Ground-state energy of soft matter in 3 dimensions with the dome-shaped repulsion max(0, 1 − (r/2.6)²)²

Identical classical particles lie in 3 dimensions at mean density 1, with the pair energy v(r) = max(0, 1 − (r/2.6)²)². They may coincide. Bound e₀, the infimum of the energy per particle e over all periodic configurations, with any cell and any number of particles in it.

Bounds are rounded outwards (lower ones down, upper ones up). Unless stated otherwise, gaps come from the printed bounds.

Poisson summation gives, for any smooth and rapidly falling radial h,
e = [ĥ(0) − h(0)]/2 + ½ Σ n (v − h)(r) + ½ Σ m ĥ(k),
where n is the mean number of partners at distance r, m ≥ 0 is the Bragg intensity at |k| > 0 (1 for each reciprocal vector of a lattice), and transforms use exp(−2πik·x). The first term is Cohn and Kumar's bound if h ≤ v and ĥ ≥ 0. Numerically v̂(0) = 16.828, and v̂ dips to −0.36 at k = 0.50, so h = v isn't allowed. The bcc crystal has its first Bragg shell at 1.122, and putting that at the dip would take (1.122/0.50)³ = 11 particles per site.

The best trial crystal from a wider scan, and four of its rivals, with each pair on a site costing v(0) = 1. Both v and e use the unrounded r, and e covers all shells, with the tail bounded.
crystal | per site | first three r (n) on other sites | v(r) | e, at most
fcc | 11 | 2.496 (132), 3.53 (66), 4.324 (264) | 0.00611, 0, 0 | 5.404
ideal hcp | 11 | 2.496 (132), 3.53 (66), 4.076 (22) | 0.00611, 0, 0 | 5.404
fcc | 12 | 2.57 (144), 3.634 (72), 4.451 (288) | 0.000534, 0, 0 | 5.539
ideal hcp | 12 | 2.57 (144), 3.634 (72), 4.196 (24) | 0.000534, 0, 0 | 5.539
fcc | 10 | 2.418 (120), 3.42 (60), 4.189 (240) | 0.0182, 0, 0 | 5.592

A certificate of degree 3. With x = 0.2πr² and y = πk²/0.2, the transform takes x, x², x³ times e⁻ˣ to 1.5 − y, 3.75 − 5y + y², 13.125 − 26.25y + 10.5y² − y³ times 0.2^(−3/2) e⁻ʸ. So
h = (0.999 + 0.109x + 0.131x² − 0.0523x³) e⁻ˣ has
ĥ = 0.2^(−3/2) (0.9673125 + 0.608875y − 0.41815y² + 0.0523y³) e⁻ʸ.
Interval arithmetic proves h ≤ v and ĥ ≥ 0. It's nearly tight at r = 0 (v = 1.000, h = 0.9990), r = 2.52 (v = 0.003671, h = 0.003648) and k = 0.53 (ĥ = 0.00078). With ĥ(0) = 10.815 it gives e₀ ≥ 4.90.

Higher degrees, verified in the same way, with the best of five widths. Gaps are relative to the correlation energy, 3.010, by which the upper bound undercuts the 8.414 of uncorrelated particles. The shells (uncertified) are the first with a weight over 0.001 in the relaxed optimum, the cheapest n, m ≥ 0 that obey Poisson's formula to that degree. No configuration need have them.
degree | x/πr² | r (n) | k (m) | lower bound | gap | seconds (for that width)
3 | 0.2 | 0 (9.28), 2.52 (151) | 0.533 (14.7) | 4.919 | 16% | 0.02
7 | 0.2 | 0 (9.67), 2.517 (144), 4.224 (359) | 0.52 (13.5), 0.872 (33.7) | 5.114 | 9.6% | 0.04
15 | 0.2 | 0 (9.71), 2.517 (144), 4.128 (270) | 0.518 (13.4), 0.85 (25.2) | 5.136 | 8.9% | 0.05
27 | 0.3 | 0 (9.71), 2.517 (144), 4.124 (266) | 0.518 (13.4), 0.849 (24.9) | 5.136 | 8.9% | 0.07
Degree 41 gave no better verified bound. So 5.136 ≤ e₀ ≤ 5.404.

The gap, from unrounded values, shell by shell in the best trial state:
shell | n or m | share of gap
r = 0 | 10 | under 0.1%
r = 2.496 | 132 | 3.8%
r = 3.53 | 66 | 34.7%
k = 0.491 | 8 | 26.6%
k = 0.567 | 6 | 26.9%
k = 0.801 | 12 | 3.9%
Farther shells supply 4.1%.

The last h also proves e₀ ≥ 5.636ρ − 0.5 at every density ρ. If no two particles are closer than r₀, h ≤ v is only needed beyond it, and degree 41 gives e ≥ 5.150 for r₀ = 0.1, e ≥ 5.209 for r₀ = 0.2 and e ≥ 5.723 for r₀ = 0.3. So no configuration that keeps all particles 0.3 apart can reach e₀.